Uncertainty principles compared for a three-term power-law potential in three dimensions

(a) A particle in three dimensions has H = −∇² + V with V = r⁴ + 2r − 1/r (ħ²/2m = 1). E₀ is its lowest energy. Find which inequalities for the kinetic energy T bound E₀, and how well.
(b) As in (a), with V = r⁴ + 2r − 4/r.

Bounds are rounded outwards (lower ones down, upper ones up). Gaps and percentages come from the rounded numbers as printed.

(a) The ground state has no node, so work among radial states. Here ∇²ψ = ψ″ + 2ψ′/r, with weight r².

The radial field r^q has divergence (q + 2)r^(q − 1), so Cauchy–Schwarz gives 4T⟨r^(2q)⟩ ≥ (q + 2)²⟨r^(q − 1)⟩². The power means ⟨r^k⟩^(1/k) grow with k.

Hardy, q = −1. T ≥ (1/4)⟨1/r²⟩, so H ≥ U = r⁴ + 2r − 1/r + 1/(4r²), and
  r²(U + 1/6) = r⁶ + 2r³ + r²/6 − r + 1/4 = (r − 1/3)²(r⁴ + 2r³/3 + r²/3 + 58r/27 + 91/162) + (r − 35/81)² + 23/26244 ≥ 0
gives E₀ ≥ −1/6 > −0.17.

Coulomb, q = 0. With s = 1/⟨1/r⟩, T ≥ 1/s², while ⟨r⁴⟩ ≥ s⁴, ⟨r⟩ ≥ s and ⟨1/r⟩ = 1/s. So ⟨H⟩ ≥ F = s⁴ + 2s − 1/s + 1/s², and
  s²(F − 89/40) = s⁶ + 2s³ − 89s²/40 − s + 1 = s(s − 7/10)²(s³ + 7s²/5 + 147s/100 + 843/250) + (3551/2000)(s − 3/4)² + 1097s/100000 + 41/32000 ≥ 0
gives E₀ ≥ 89/40 > 2.22.

Heisenberg, q = 1. With s = √⟨r²⟩, T ≥ 9/(4s²). But ⟨r⟩ ≤ s and ⟨1/r⟩ ≥ 1/s point the wrong way for 2r and −1/r, so the minimum of s⁴ + 2s − 1/s + 9/(4s²), about 4.123, is not shown to be a bound. Numerically it lies above E₀.

Sharing T. A share α holds off the attraction, as αT − ⟨1/r⟩ ≥ −1/(4α) by q = 0, and the rest uses q = 1/2, with s = ⟨r⟩ and T ≥ 25/(16s²). The best share is near 0.32. For α = 1/3 the rest is at least F = s⁴ + 2s + 25/(24s²), and
  s²(F − 29/8) = s⁶ + 2s³ − 29s²/8 + 25/24 = (s − 4/5)²(s⁴ + 8s³/5 + 48s²/25 + 506s/125 + 1623/1000) + 19s/3125 + 221/75000 ≥ 0
gives E₀ ≥ −3/4 + 29/8 = 23/8 > 2.87.

Upper bound. The mean energy of any trial state is at least E₀. The state ψ = e^(−a²r²/2) has ⟨rⁿ⁺²⟩/⟨rⁿ⟩ = (n + 3)/(2a²) and ⟨r⟩ = 2/(√π·a), and kinetic energy 3a²/2. So ⟨H⟩ = 3a²/2 + 15/(4a⁴) + 4/(√π·a) − 2a/√π, which has a minimum near a = 1.47, and a = 3/2 gives E₀ ≤ 27/8 + 20/27 + 8/(3√π) − 3/√π < 3.93.

So 2.87 ≤ E₀ ≤ 3.93, a gap of 33% of the kinetic energy (3.24). Numerically (uncertified) E₀ ≈ 3.904. On the same scale the lower bounds −0.17, 2.22 and 2.87 miss it by 126%, 52% and 32%, and the upper by 0.80%.

(b) Hardy, q = −1. T ≥ (1/4)⟨1/r²⟩, so H ≥ U = r⁴ + 2r − 4/r + 1/(4r²), and
  r²(U + 253/16) = r⁶ + 2r³ + 253r²/16 − 4r + 1/4 = (r − 1/8)²(r⁴ + r³/4 + 3r²/64 + 257r/128 + 16127/1024) + (2313/4096)(r − 1/12)² ≥ 0
gives E₀ ≥ −253/16 > −15.813.

Coulomb, q = 0. With s = 1/⟨1/r⟩, T ≥ 1/s², while ⟨r⁴⟩ ≥ s⁴, ⟨r⟩ ≥ s and ⟨1/r⟩ = 1/s. So ⟨H⟩ ≥ F = s⁴ + 2s − 4/s + 1/s², and
  s²(F + 49/16) = s⁶ + 2s³ + 49s²/16 − 4s + 1 = (s − 1/2)²(s⁴ + s³ + 3s²/4 + 5s/2 + 7/8) + (9/2)(s − 5/12)² ≥ 0
gives E₀ ≥ −49/16 > −3.063.

Heisenberg, q = 1. With s = √⟨r²⟩, T ≥ 9/(4s²). But ⟨r⟩ ≤ s and ⟨1/r⟩ ≥ 1/s point the wrong way for 2r and −4/r, so the minimum of s⁴ + 2s − 4/s + 9/(4s²), about 0.4828, is not shown to be a bound. Numerically it lies above E₀.

Sharing T. A share α holds off the attraction, as αT − 4⟨1/r⟩ ≥ −4/α by q = 0, and the rest uses q = 1/2, with s = ⟨r⟩ and T ≥ 25/(16s²). The best share is near 0.87. For α = 5/6 the rest is at least F = s⁴ + 2s + 25/(96s²), and
  s²(F − 793/392) = s⁶ + 2s³ − 793s²/392 + 25/96 = (s − 7/12)²(s⁴ + 7s³/6 + 49s²/48 + 1207s/432 + 169199/254016) + (25201/112896)(s − 7/18)² ≥ 0
gives E₀ ≥ −24/5 + 793/392 = −5443/1960 > −2.778.

Upper bound. The state ψ = e^(−ar) has ⟨rⁿ⁺¹⟩/⟨rⁿ⟩ = (n + 3)/(2a), and kinetic energy a². So ⟨H⟩ = a² + 45/(2a⁴) + 3/a − 4a, which has a minimum near a = 2.60, and a = 5/2 gives E₀ ≤ 25/4 + 72/125 + 6/5 − 10 = −987/500 = −1.974.

A more flexible state does better. Take ψ = (1 + 7r/3)φ with φ = e^(−7r/2), so that ψ′/φ = −49r/6 − 7/6. Averaging over the normalized φ², ⟨rⁿ⁺¹⟩/⟨rⁿ⟩ = (n + 3)/7, so ⟨1/r⟩ = 7/2, ⟨r⟩ = 3/7, ⟨r²⟩ = 12/49, ⟨r³⟩ = 60/343, ⟨r⁴⟩ = 360/2401, ⟨r⁵⟩ = 360/2401 and ⟨r⁶⟩ = 2880/16807. Then
  norm = ⟨49r²/9 + 14r/3 + 1⟩ = 4/3 + 2 + 1 = 13/3
  kinetic = ⟨2401r²/36 + 343r/18 + 49/36⟩ = 49/3 + 49/6 + 49/36 = 931/36
  potential = ⟨49r⁶/9 + 14r⁵/3 + r⁴ + 98r³/9 + 28r²/3 − 178r/9 − 56/3 − 4/r⟩ = 320/343 + 240/343 + 360/2401 + 40/21 + 16/7 − 178/21 − 56/3 − 14 = −253328/7203
and E₀ ≤ (931/36 − 253328/7203)/(13/3) < −2.148.

So −2.778 ≤ E₀ ≤ −2.148, a gap of 10% of the kinetic energy (6.16). Numerically (uncertified) E₀ ≈ −2.2009. On the same scale the lower bounds −15.813, −3.063 and −2.778 miss it by 221%, 14% and 9.4%, and the upper bounds −1.974 and −2.148 by 3.7% and 0.86%.